# Second-order perturbation theory made rigorous with dressed annihilators: one C–H σ bond and one Si–C σ bond of dimethylsilane with its Si–C3 bond stretched to 2.15 Å

Dimethylsilane (C₂H₈Si, SMILES C[SiH2]C, with its heavy atoms numbered from the left), with its Si–C3 bond stretched from 1.90 to 2.15 Å. Bond lengths in Å: C3–H9 1.09. We keep 4 electrons in 4 localized RHF/cc-pVDZ orbitals, and freeze the other 30. Filled in the mean field: 1 = σ(C3–H9), 2 = σ(Si–C3). Empty: 3 = σ*(Si–C3), 4 = σ*(C3–H9).

H = Σ h_pq E_pq + ½ Σ (pq|rs) (E_pq E_rs − δ_qr E_ps), where E_pq = a†_p↑ a_q↑ + a†_p↓ a_q↓. It is defined by these rounded integrals, in units of 10 millihartree, with h_pq = h_qp and (pq|rs) = (qp|rs) = (rs|pq). Any others are zero.
h11 = −208, h22 = −179, h33 = −114, h44 = −122, h12 = −13, h13 = 3, h14 = −14, h23 = 26, h24 = −5, h34 = 4
(11|11) = 69, (11|22) = 38, (11|33) = 34, (11|44) = 63, (22|22) = 55, (22|33) = 45, (22|44) = 39, (33|33) = 42, (33|44) = 35, (44|44) = 63
(12|12) = 2, (13|13) = 1, (14|14) = 15, (23|23) = 11, (24|24) = 2, (34|34) = 2
(11|12) = 2, (11|23) = −11, (11|24) = 3, (11|34) = −1, (22|12) = 2, (22|13) = −2, (22|14) = 8, (22|23) = −6, (33|12) = 1, (33|13) = −1, (33|14) = 7, (33|23) = −4, (44|12) = 1, (44|14) = −1, (44|23) = −11, (44|24) = 2
(12|13) = −1, (12|14) = 1, (12|23) = −1, (12|24) = 1, (12|34) = −1, (13|14) = −1, (13|24) = −1, (13|34) = 1, (14|23) = −4, (14|24) = −1, (14|34) = 1, (24|34) = −2

Proved bounds are rounded outwards, and the gaps between them come from the printed numbers. Means, estimates and other approximate numbers below are rounded one at a time, so a list of them can miss its exact total in the last digit, and one that shows as zero may just be small.

The aim is to bound the lowest energy E of 4 electrons from below. The plan, which follows Hastings, is to square operators that annihilate the ground state to first order in the repulsion. Write E12 for E_pq with p = 1 and q = 2, n1 = E11, T12 = E12 + E21, a1 = a_1↑ and |A|² = A†A.

## Normal order about the mean field

The mean-field determinant Φ = |2200⟩ has the energy −502, which is worked out below. Let i and j run over its filled orbitals and a and b over its empty ones, and count holes and excited electrons by x1 = 2 − n1, x2 = 2 − n2, x3 = n3 and x4 = n4. Then
H = −502 + F + V + V† + W,
where V = ½ Σ (ia|jb) E_ai E_bj excites two electrons:
V = 0.5 E31² − E31E41 − E31E42 + 7.5 E41² − 4 E41E32 − E41E42 + 5.5 E32² + E42²
W is the rest of the repulsion, written with operators X_pq (p ≤ q) that give zero on Φ: the de-excitations E_ia, the T_ij and T_ab, and δn_p, which is n_p less its value in Φ. It is Σ (pq|rs) X_pq† X_rs, with a factor ½ on each term in which neither X is a de-excitation. That leaves a one-electron operator F. It is the Fock operator, measured from Φ,
65 x1 + 50 x2 + 32 x3 + 65 x4 − 9 T12 + T14 − T23 + 3 T34
less the self-repulsion that W gives to a single hole or excited electron, which is ½ Σ_k (ik|kj) or ½ Σ_c (ac|cb), summed over the orbitals on its own side:
F = 29.5 x1 + 21.5 x2 + 10 x3 + 32.5 x4 − 7 T12 + T14 − T23 + 3 T34

## A trial state

H is small enough to diagonalize numerically, so we use the ground state and its energy to choose a short trial state, allowing up to seven configurations and 26 determinants in all. For an upper bound, mix these configurations, where |2↑↓0⟩ means a†_1↑ a†_1↓ a†_2↑ a†_3↓ acting on the vacuum, and so on:
φ1 = |2200⟩
φ2 = |0202⟩
φ3 = |2020⟩
φ4 = |↑↑↓↓⟩ − 2|↑↓↑↓⟩ + |↑↓↓↑⟩ + |↓↑↑↓⟩ − 2|↓↑↓↑⟩ + |↓↓↑↑⟩
φ5 = |2↑↓0⟩ − |2↓↑0⟩
φ6 = |↑↓02⟩ − |↓↑02⟩
φ7 = |0022⟩
The determinant |2200⟩ has the energy −2·208 − 2·179 + 69 + 55 + 4·38 − 2·2 = −502. By the Slater–Condon rules, the lower triangle of ⟨φi|H + 502|φj⟩ is
φ1: 0
φ2: 15, 170
φ3: 11, 0, 103
φ4: −24, −18, −18, 1740
φ5: −2, 0, 2, 0, 118
φ6: 2, −16, 0, −24, −2, 322
φ7: 0, 11, 15, −24, 0, 0, 271
Take ψ = 100 φ1 − 9 φ2 − 10 φ3 + φ4 + 2 φ5 − φ6 + φ7. Then ⟨ψ|H + 502|ψ⟩ = −28299 and ⟨ψ|ψ⟩ = 10204, so E ≤ −502 − 28299/10204 ≤ −504.77.

For comparison, second-order perturbation theory lowers the energy by Σ (ia|jb)(2 (ia|jb) − (ib|ja))/(ε_a + ε_b − ε_i − ε_j). With the diagonal of the Fock matrix as ε, and one term for each set of orbitals, that is 1/194 + 2/227 + 52/212 + 225/260 + 2/245 + 121/164 + 4/230 ≈ 1.89. It is an estimate, and not a bound in either direction.

## Dropping the rest of the repulsion

W gives zero on Φ, so dropping it costs nothing at first order. But it has to be nonnegative, and the factor ½, or the rounding of the integrals, can spoil that. Here |E24|² has the coefficient 2, T34² has 1 and each of their cross terms −2, whose square is more than the product. Add a little of some |X|², and pay for that out of F, using |E_ia|² ≤ x_i + x_a, δn_p² ≤ 2 x_p, and T_pq² ≤ 2 x_p + 2 x_q for two filled or two empty orbitals. Where W has some to spare, it can give to F instead, because an integer q has q² ≥ ±q. We tune these amounts numerically for the best bound, together with the weights of the squares in the next section.

Since the δn add up to zero, δn4 can be eliminated, and an exact Cholesky factorization of the coefficients then shows that
W + 0.2 δn3² + 1.9 δn4² + 1.6|E13|² + 1.4|E24|² + T34² − 3.9 δn1² − 2.3 δn2² ≥ 0.
The terms after W are at most −2.3 x1 − 0.9 x2 + 4 x3 + 7.2 x4, which comes out of F.

## Dressing the annihilators

To first order the ground state is (1 − ½ Σ t_iajb E_ai E_bj) Φ, for some amplitudes t. To that order it is annihilated by a_a + θ_a and by a_i† + θ_i, where
θ_a = Σ t_iajb a_i E_bj (summed over i, j, b) and θ_i = −Σ t_iajb a_a† E_bj (summed over a, j, b).
Square each of these with a weight w_p, and add its partner w_p |θ_p†|², and the same for spin down. The squares contain w_p x_p, which comes out of F. Their cross terms add up to exactly V + V† if
t_iajb = (ia|jb)/(w_i + w_a + w_j + w_b).
What remains is the anticommutator w_p (θ†θ + θθ†), in which the partner has cancelled the terms with six fermion operators. To bound it, expand θ = Σ c_m m, where each m is a different product of three operators that create holes or excited electrons. Each m†m + mm† is at most 1. If m and m′ have no factor in common, m† anticommutes with m′. If they share one or two factors, their cross terms are at most ½ |c c′| or |c c′| times the number of holes and excited electrons in the spin orbitals that they don't share.

The constants add up to the second-order formula with w_a in place of ε_a and −w_i in place of ε_i, so the weights should be as large as F allows. Its coefficients of x, after paying for W, are (31.8, 22.4, 6, 25.3). There are as many holes as excited electrons, so a chemical potential can move any amount from one side to the other. Only the sums w_i + w_a matter, and the tightest limit is about w2 + w3 ≤ 28.4. It can be worth exceeding a limit, but then the leftover one-electron operator goes negative, and that is paid for below. To avoid that, some must also be kept back for the cross terms, and a term b T_pq between two filled or two empty orbitals needs the amounts kept back from them to have a product of about b² or more. We alternate between tuning and adjusting what is kept back for the cross terms, and stop after three adjustments. Tuning the weights numerically, together with the changes to W, gives
w1 = 13, w2 = 8, w3 = 8, w4 = 28
The second-order formula then gives 1/42 + 2/62 + 52/57 + 225/82 + 2/77 + 121/32 + 4/72 ≈ 7.58.
With Σ for the sum over the two spins, and rounding up,
θ1 = −(1/42) a3†E31 + (1/62) a3†E41 + (1/57) a3†E42 + (1/62) a4†E31 − (15/82) a4†E41 + (4/57) a4†E32 + (1/77) a4†E42
13 Σ (θ1†θ1 + θ1θ1†) ≤ 1.12 + 0.26 x1 + 0.33 x2 + 0.44 x3 + 0.4 x4
θ2 = (4/57) a3†E41 − (11/32) a3†E32 + (1/57) a4†E31 + (1/77) a4†E41 − (2/72) a4†E42
8 Σ (θ2†θ2 + θ2θ2†) ≤ 2.04 + 0.26 x1 + 0.22 x2 + 0.32 x3 + 0.34 x4
θ3 = (1/42) a1E31 − (1/62) a1E41 − (1/57) a1E42 − (4/57) a2E41 + (11/32) a2E32
8 Σ (θ3†θ3 + θ3θ3†) ≤ 2.04 + 0.33 x1 + 0.31 x2 + 0.21 x3 + 0.26 x4
θ4 = −(1/62) a1E31 + (15/82) a1E41 − (4/57) a1E32 − (1/77) a1E42 − (1/57) a2E31 − (1/77) a2E41 + (2/72) a2E42
28 Σ (θ4†θ4 + θ4θ4†) ≤ 2.4 + 0.86 x1 + 0.93 x2 + 0.71 x3 + 0.56 x4

Subtracting all this leaves the one-electron operator
17.09 x1 + 12.61 x2 − 3.68 x3 − 4.26 x4 − 7 T12 + T14 − T23 + 3 T34
It is zero in Φ. Filling the lowest eigenvectors of its matrix, with their eigenvalues bounded in exact arithmetic, shows that it is never below −0.46. Hence
E ≥ −502 − 1.12 − 2.04 − 2.04 − 2.4 − 0.46 = −510.06

The lower bound is at most 5.29 below the upper bound. Evaluating each nonnegative part in ψ shows where that slack lies.

| part | slack |
| --- | --- |
| the squares of the dressed operators | 3.20 |
| their partners | 0.07 |
| the bounds on the anticommutators | 0.17 |
| the dropped W, and the bounds on the terms added to it | 1.06 |
| the leftover one-electron operator | 0.79 |

We also tried keeping parts of |E14|² and |E23|² back from W and dressing them too, but that raised the bound by only about 0.12, so we stay with the simpler proof. For such a try we roughly estimate each de-excitation's gain, and take up to four, in the order of their orbitals, from those whose estimates are over 8% of the largest.

## Result

So −510.06 ≤ E ≤ −504.77 is proved for this Hamiltonian. The window is 5.29 wide (about 53 millihartree), against the 2.77 by which the upper bound lies below the mean-field determinant. Diagonalizing in floating point gives E ≈ −504.84, which isn't part of the proof.

# The same method for 4 electrons in 4 orbitals of [H₂N···H···NH₂]⁻ with H1 1.24 Å from N2 and 1.24 Å from N5

The reacting complex [H₂N···H···NH₂]⁻, with H1 1.24 Å from N2 and 1.24 Å from N5, in a straight line. Bond lengths in Å: N2–H4 1.01. We keep 4 electrons in 4 delocalized RHF/cc-pVDZ orbitals, named by their main parts, and freeze the other 16. Filled in the mean field: 1 = σ(N2–H4) + σ(H1–N2), 2 = σ(N2–H4) − σ(H1–N2). Empty: 3 = σ*(N2–H4), 4 = σ*(N2–H1–N5).

H = Σ h_pq E_pq + ½ Σ (pq|rs) (E_pq E_rs − δ_qr E_ps), where E_pq = a†_p↑ a_q↑ + a†_p↓ a_q↓. It is defined by these rounded integrals, in units of 10 millihartree, with h_pq = h_qp and (pq|rs) = (qp|rs) = (rs|pq). Any others are zero.
h11 = −233, h22 = −187, h33 = −122, h44 = −70, h12 = 3, h13 = −29, h14 = −11, h23 = −6, h24 = 23, h34 = 11
(11|11) = 72, (11|22) = 57, (11|33) = 63, (11|44) = 44, (22|22) = 59, (22|33) = 52, (22|44) = 50, (33|33) = 63, (33|44) = 39, (44|44) = 62
(12|12) = 11, (13|13) = 13, (14|14) = 3, (23|23) = 7, (24|24) = 10, (34|34) = 4
(11|12) = 2, (11|13) = 10, (11|14) = 5, (11|23) = −1, (11|24) = −7, (11|34) = −4, (22|12) = −5, (22|13) = 8, (22|14) = 3, (22|23) = 4, (22|24) = −8, (22|34) = −2, (33|12) = 6, (33|13) = 6, (33|14) = 5, (33|23) = −2, (33|24) = −7, (33|34) = −6, (44|12) = −9, (44|13) = 6, (44|14) = −2, (44|23) = 6, (44|24) = 3, (44|34) = 5
(12|13) = −4, (12|23) = −3, (12|34) = −4, (13|14) = 1, (13|23) = 5, (13|24) = −5, (13|34) = 1, (14|23) = −2, (14|24) = −4, (14|34) = −1, (23|24) = −2, (24|34) = 4

The aim is to bound the lowest energy E of 4 electrons from below.

## Normal order about the mean field

The mean-field determinant Φ = |2200⟩ has the energy −503, which is worked out below. Let i and j run over its filled orbitals and a and b over its empty ones, and count holes and excited electrons by x1 = 2 − n1, x2 = 2 − n2, x3 = n3 and x4 = n4. Then
H = −503 + F + V + V† + W,
where V = ½ Σ (ia|jb) E_ai E_bj excites two electrons:
V = 6.5 E31² + E31E41 + 5 E31E32 − 5 E31E42 + 1.5 E41² − 2 E41E32 − 4 E41E42 + 3.5 E32² − 2 E32E42 + 5 E42²
W is the rest of the repulsion, written with operators X_pq (p ≤ q) that give zero on Φ: the de-excitations E_ia, the T_ij and T_ab, and δn_p, which is n_p less its value in Φ. That leaves a one-electron operator F. It is the Fock operator, measured from Φ,
58 x1 + 25 x2 + 88 x3 + 105 x4 + T24
less the self-repulsion that W gives to a single hole or excited electron, which is ½ Σ_k (ik|kj) or ½ Σ_c (ac|cb), summed over the orbitals on its own side:
F = 16.5 x1 − 10 x2 + 54.5 x3 + 72 x4 − 1.5 T12 + T24 + 0.5 T34

## A trial state

H is small enough to diagonalize numerically, so we use the ground state and its energy to choose a short trial state, allowing up to seven configurations and 26 determinants in all. For an upper bound, mix these configurations, where |↑↓20⟩ means a†_1↑ a†_2↓ a†_3↑ a†_3↓ acting on the vacuum, and so on:
φ1 = |2200⟩
φ2 = |0220⟩
φ3 = |2002⟩
φ4 = |↑↑↓↓⟩ + |↑↓↑↓⟩ − 2|↑↓↓↑⟩ − 2|↓↑↑↓⟩ + |↓↑↓↑⟩ + |↓↓↑↑⟩
φ5 = |↑↓20⟩ − |↓↑20⟩
φ6 = |2020⟩
φ7 = |↑↓02⟩ − |↓↑02⟩
The determinant |2200⟩ has the energy −2·233 − 2·187 + 72 + 59 + 4·57 − 2·11 = −503. By the Slater–Condon rules, the lower triangle of ⟨φi|H + 503|φj⟩ is
φ1: 0
φ2: 13, 201
φ3: 10, 0, 201
φ4: 30, 6, 6, 2460
φ5: −10, 10, 0, −12, 360
φ6: 7, 11, 4, −24, 24, 154
φ7: 8, 0, −18, 72, 8, 0, 496
Take ψ = 200 φ1 − 13 φ2 − 10 φ3 − 2 φ4 + 6 φ5 − 9 φ6 − 3 φ7. Then ⟨ψ|H + 503|ψ⟩ = −97979 and ⟨ψ|ψ⟩ = 40488, so E ≤ −503 − 97979/40488 ≤ −505.41.

For comparison, second-order perturbation theory lowers the energy by Σ (ia|jb)(2 (ia|jb) − (ib|ja))/(ε_a + ε_b − ε_i − ε_j). With the diagonal of the Fock matrix as ε, and one term for each set of orbitals, that is 169/292 + 2/309 + 50/259 + 76/276 + 9/326 + 32/293 + 49/226 + 8/243 + 100/260 ≈ 1.82.

## Dropping the rest of the repulsion

W gives zero on Φ, so dropping it costs nothing at first order. But it has to be nonnegative, and the factor ½, or the rounding of the integrals, can spoil that. Add a little of some |X|², and pay for that out of F, using |E_ia|² ≤ x_i + x_a, δn_p² ≤ 2 x_p, and T_pq² ≤ 2 x_p + 2 x_q for two filled or two empty orbitals. Where W has some to spare, it can give to F instead, because an integer q has q² ≥ ±q.

Since the δn add up to zero, δn4 can be eliminated, and an exact Cholesky factorization of the coefficients then shows that
W + 1.7 δn2² + 2.2 δn4² + 2.1|E13|² + 2.1|E14|² + 1.2|E23|² + 1.2|E24|² + 1.5 T34² ≥ 0.
The terms after W are at most 4.2 x1 + 5.8 x2 + 6.3 x3 + 10.7 x4, which comes out of F.

## Dressing the annihilators

The constants add up to the second-order formula with w_a in place of ε_a and −w_i in place of ε_i, so the weights should be as large as F allows. Its coefficients of x, after paying for W, are (12.3, −15.8, 48.2, 61.3). Only the sums w_i + w_a matter, and the tightest limit is about w2 + w3 ≤ 32.4. It can be worth exceeding a limit, but then the leftover one-electron operator goes negative, and that is paid for below. Tuning the weights numerically, together with the changes to W, gives
w1 = 40, w2 = 11, w3 = 11, w4 = 20
The second-order formula then gives 169/102 + 2/111 + 50/73 + 76/82 + 9/120 + 32/91 + 49/44 + 8/53 + 100/62 ≈ 6.59.
With Σ for the sum over the two spins, and rounding up,
θ1 = −(13/102) a3†E31 − (1/111) a3†E41 − (5/73) a3†E32 + (5/82) a3†E42 − (1/111) a4†E31 − (3/120) a4†E41 + (2/82) a4†E32 + (4/91) a4†E42
40 Σ (θ1†θ1 + θ1θ1†) ≤ 2.35 + 0.85 x1 + 1.14 x2 + 1.35 x3 + 1.41 x4
θ2 = −(5/73) a3†E31 + (2/82) a3†E41 − (7/44) a3†E32 + (2/53) a3†E42 + (5/82) a4†E31 + (4/91) a4†E41 + (2/53) a4†E32 − (10/62) a4†E42
11 Σ (θ2†θ2 + θ2θ2†) ≤ 1.47 + 0.59 x1 + 0.52 x2 + 1.05 x3 + 1.03 x4
θ3 = (13/102) a1E31 + (1/111) a1E41 + (5/73) a1E32 − (5/82) a1E42 + (5/73) a2E31 − (2/82) a2E41 + (7/44) a2E32 − (2/53) a2E42
11 Σ (θ3†θ3 + θ3θ3†) ≤ 1.28 + 1.05 x1 + 1.06 x2 + 0.4 x3 + 0.46 x4
θ4 = (1/111) a1E31 + (3/120) a1E41 − (2/82) a1E32 − (4/91) a1E42 − (5/82) a2E31 − (4/91) a2E41 − (2/53) a2E32 + (10/62) a2E42
20 Σ (θ4†θ4 + θ4θ4†) ≤ 1.51 + 0.93 x1 + 0.9 x2 + 0.6 x3 + 0.51 x4

Subtracting all this leaves the one-electron operator
−31.12 x1 − 30.42 x2 + 33.8 x3 + 37.89 x4 − 1.5 T12 + T24 + 0.5 T34
It is zero in Φ. Filling the lowest eigenvectors of its matrix, with their eigenvalues bounded in exact arithmetic, shows that it is never below −0.28. Hence
E ≥ −503 − 2.35 − 1.47 − 1.28 − 1.51 − 0.28 = −509.89

The lower bound is at most 4.48 below the upper bound.

| part | slack |
| --- | --- |
| the squares of the dressed operators | 2.77 |
| their partners | 0.04 |
| the bounds on the anticommutators | 0.20 |
| the dropped W, and the bounds on the terms added to it | 1.07 |
| the leftover one-electron operator | 0.40 |

We also tried keeping parts of |E13|², |E23|² and |E24|² back from W and dressing them too, but tuning showed that little or nothing is worth keeping, so we stay with the simpler proof.

## Result

So −509.89 ≤ E ≤ −505.41 is proved for this Hamiltonian. The window is 4.48 wide (about 45 millihartree), against the 2.41 by which the upper bound lies below the mean-field determinant. Diagonalizing in floating point gives E ≈ −505.55, which isn't part of the proof.

# The same method for 6 electrons in 4 orbitals of the cyanomethyl anion with its N–C2 bond stretched to 1.40 Å

The cyanomethyl anion (C₂H₂N⁻, SMILES N#C[CH2-], with its heavy atoms numbered from the left), with its N–C2 bond stretched from 1.18 to 1.40 Å. Its heavy atoms lie in the xy plane. We keep 6 electrons in 4 localized RHF/6-31G orbitals, and freeze the other 16. Filled in the mean field: 1 = σ(N–C2), 2 = π(N–C2), 3 = πz(N–C2). Empty: 4 = πz*(N–C2).

H = Σ h_pq E_pq + ½ Σ (pq|rs) (E_pq E_rs − δ_qr E_ps), where E_pq = a†_p↑ a_q↑ + a†_p↓ a_q↓. It is defined by these rounded integrals, in units of 10 millihartree, with h_pq = h_qp and (pq|rs) = (qp|rs) = (rs|pq). Any others are zero.
h11 = −337, h22 = −254, h33 = −243, h44 = −228, h12 = −1, h34 = −24
(11|11) = 74, (11|22) = 52, (11|33) = 51, (11|44) = 53, (22|22) = 55, (22|33) = 44, (22|44) = 46, (33|33) = 46, (33|44) = 48, (44|44) = 53
(12|12) = 5, (13|13) = 6, (14|14) = 3, (23|23) = 2, (24|24) = 2, (34|34) = 16
(11|34) = 1, (22|34) = 10, (33|34) = 2, (44|34) = 2
(13|14) = −1, (23|24) = 1

The aim is to bound the lowest energy E of 6 electrons from below.

## Normal order about the mean field

The mean-field determinant Φ = |2220⟩ has the energy −931, which is worked out below. Let i and j run over its filled orbitals and a and b over its empty ones, and count holes and excited electrons by x1 = 2 − n1, x2 = 2 − n2, x3 = 2 − n3 and x4 = n4. Then
H = −931 + F + V + V† + W,
where V = ½ Σ (ia|jb) E_ai E_bj excites two electrons:
V = 1.5 E41² + E42² + 8 E43²
W is the rest of the repulsion, written with operators X_pq (p ≤ q) that give zero on Φ: the de-excitations E_ia, the T_ij and T_ab, and δn_p, which is n_p less its value in Φ. That leaves a one-electron operator F. It is the Fock operator, measured from Φ,
68 x1 + 14 x2 + 15 x3 + 45 x4 − T12
less the self-repulsion that W gives to a single hole or excited electron, which is ½ Σ_k (ik|kj) or ½ Σ_c (ac|cb), summed over the orbitals on its own side:
F = 25.5 x1 − 17 x2 − 12 x3 + 18.5 x4 − T12

## A trial state

H is small enough to diagonalize numerically, so we use the ground state and its energy to choose a short trial state, allowing up to seven configurations and 26 determinants in all. For an upper bound, mix these configurations, where |2220⟩ means a†_1↑ a†_1↓ a†_2↑ a†_2↓ a†_3↑ a†_3↓ acting on the vacuum, and so on:
φ1 = |2220⟩
φ2 = |2202⟩
φ3 = |2022⟩
The determinant |2220⟩ has the energy −2·337 − 2·254 − 2·243 + 74 + 55 + 46 + 4·52 + 4·51 + 4·44 − 2·5 − 2·6 − 2·2 = −931. By the Slater–Condon rules, the lower triangle of ⟨φi|H + 931|φj⟩ is
φ1: 0
φ2: 16, 59
φ3: 2, 2, 46
Take ψ = 50 φ1 − 13 φ2 − φ3. Then ⟨ψ|H + 931|ψ⟩ = −10931 and ⟨ψ|ψ⟩ = 2670, so E ≤ −931 − 10931/2670 ≤ −935.09.

For comparison, second-order perturbation theory lowers the energy by Σ (ia|jb)(2 (ia|jb) − (ib|ja))/(ε_a + ε_b − ε_i − ε_j). With the diagonal of the Fock matrix as ε, and one term for each set of orbitals, that is 9/226 + 4/118 + 256/120 ≈ 2.21.

## Dropping the rest of the repulsion

W gives zero on Φ, so dropping it costs nothing at first order. But it has to be nonnegative, and the factor ½, or the rounding of the integrals, can spoil that. Here W is nonnegative already, but we can still trade terms between it and F. We may add a little of some |X|², and pay for that out of F, using |E_ia|² ≤ x_i + x_a, δn_p² ≤ 2 x_p, and T_pq² ≤ 2 x_p + 2 x_q for two filled or two empty orbitals. Where W has some to spare, it can give to F instead, because an integer q has q² ≥ ±q.

Since the δn add up to zero, δn4 can be eliminated, and an exact Cholesky factorization of the coefficients then shows that
W − 5.1 δn1² − 0.4 δn2² − 1.4 δn4² − 2(δn3 + δn4)² ≥ 0.
Use (δn3 + δn4)² ≥ −x3 + x4. The terms after W are at most −5.1 x1 − 0.4 x2 + 2 x3 − 3.4 x4, which comes out of F.

## Dressing the annihilators

The constants add up to the second-order formula with w_a in place of ε_a and −w_i in place of ε_i, so the weights should be as large as F allows. Its coefficients of x, after paying for W, are (30.6, −16.6, −14, 21.9). Only the sums w_i + w_a matter, and the tightest limit is about w2 + w4 ≤ 5.3. It can be worth exceeding a limit, but then the leftover one-electron operator goes negative, and that is paid for below. Tuning the weights numerically, together with the changes to W, gives
w1 = 44, w2 = 2.7, w3 = 5.4, w4 = 2.7
The second-order formula then gives 9/93.4 + 4/10.8 + 256/16.2 ≈ 16.27.
With Σ for the sum over the two spins, and rounding up,
θ1 = −(3/93.4) a4†E41
44 Σ (θ1†θ1 + θ1θ1†) ≤ 0.1
θ2 = −(2/10.8) a4†E42
2.7 Σ (θ2†θ2 + θ2θ2†) ≤ 0.19
θ3 = −(16/16.2) a4†E43
5.4 Σ (θ3†θ3 + θ3θ3†) ≤ 10.54
θ4 = (3/93.4) a1E41 + (2/10.8) a2E42 + (16/16.2) a3E43
2.7 Σ (θ4†θ4 + θ4θ4†) ≤ 5.46 + 0.11 x1 + 0.51 x2 + 0.58 x3

Subtracting all this leaves the one-electron operator
−13.51 x1 − 19.81 x2 − 19.98 x3 + 19.2 x4 − T12
It is zero in Φ. Filling the lowest eigenvectors of its matrix, with their eigenvalues bounded in exact arithmetic, shows that it is never below −1.57. Hence
E ≥ −931 − 0.1 − 0.19 − 10.54 − 5.46 − 1.57 = −948.86

The lower bound is at most 13.77 below the upper bound.

| part | slack |
| --- | --- |
| the squares of the dressed operators | 8.40 |
| their partners | 1.01 |
| the bounds on the anticommutators | 0.12 |
| the dropped W, and the bounds on the terms added to it | 2.77 |
| the leftover one-electron operator | 1.47 |

## Dressing the de-excitations too

The squares would vanish on the ground state, to first order, if their amplitudes were right. But moving the pair from 3 to 4 has t ≈ 0.99, against 0.26 in ψ, because its denominator is too small. The dropped W contains (ia|ia) |E_ia|², which repels the state in which both electrons have moved from i to a. So keep a part k |E_ia|² back from W, and dress it as well. Between the occupations (2, 0) and (0, 2) of i and a, |E_ia|² + t (E_ai² + E_ia²) + 2t² is at least the square 2 (t, 1)ᵀ(t, 1), and elsewhere it is nonnegative. That adds 2k to the denominator D = 2 w_i + 2 w_a of this one amplitude. If all of K = (ia|ia) could be kept, the gain would be K²/D − K²/(D + 2K).

| i → a | K | D | estimated gain |
| --- | --- | --- | --- |
| 1 → 4 | 3 | 93.4 | 0.01 |
| 2 → 4 | 2 | 10.8 | 0.10 |
| 3 → 4 | 16 | 16.2 | 10.49 |

But the more is kept, the more it costs to keep the rest of W nonnegative. In this step we consider only the de-excitations whose estimated gains are over 8% of the largest, and at most the first four of those. Try it for 3 → 4. Tuning everything again gives k = 5.9 for 3 → 4.

Since the δn add up to zero, δn4 can be eliminated, and an exact Cholesky factorization of the coefficients then shows that
W − 5.9|E34|² + 7.8 δn1² + 0.2 δn2² − 1.4 δn4² ≥ 0.
Apart from those kept back, the terms after W are at most 15.6 x1 + 0.4 x2 − 1.4 x4, which comes out of F.

The weights from the same tuning are
w1 = 21, w2 = 0.9, w3 = 6.5, w4 = 0.9
for which the second-order formula gives 9/43.8 + 4/3.6 + 256/26.6 ≈ 10.94.
With the new denominators in the θ,
21 Σ (θ1†θ1 + θ1θ1†) ≤ 0.2
0.9 Σ (θ2†θ2 + θ2θ2†) ≤ 0.56
6.5 Σ (θ3†θ3 + θ3θ3†) ≤ 4.71
0.9 Σ (θ4†θ4 + θ4θ4†) ≤ 1.22 + 0.08 x1 + 0.34 x2 + 0.34 x3
5.9 (|E34|² + (16/26.6)(E43² + E34²)) ≥ −4.27

Subtracting all this leaves the one-electron operator
−11.18 x1 − 18.64 x2 − 18.84 x3 + 19 x4 − T12
It is zero in Φ. Filling the lowest eigenvectors of its matrix, with their eigenvalues bounded in exact arithmetic, shows that it is never below 0. Hence
E ≥ −931 − 0.2 − 0.56 − 4.71 − 1.22 − 4.27 = −941.96

The lower bound is at most 6.87 below the upper bound.

| part | slack |
| --- | --- |
| the squares of the dressed operators | 2.78 |
| their partners | 0.35 |
| the bounds on the anticommutators | 0.14 |
| the dressed E34 | 1.56 |
| the dropped W, and the bounds on the terms added to it | 2.02 |
| the leftover one-electron operator | 0.02 |

## Result

So −941.96 ≤ E ≤ −935.09 is proved for this Hamiltonian. The window is 6.87 wide (about 69 millihartree), against the 4.09 by which the upper bound lies below the mean-field determinant. Diagonalizing in floating point gives E ≈ −935.11, which isn't part of the proof.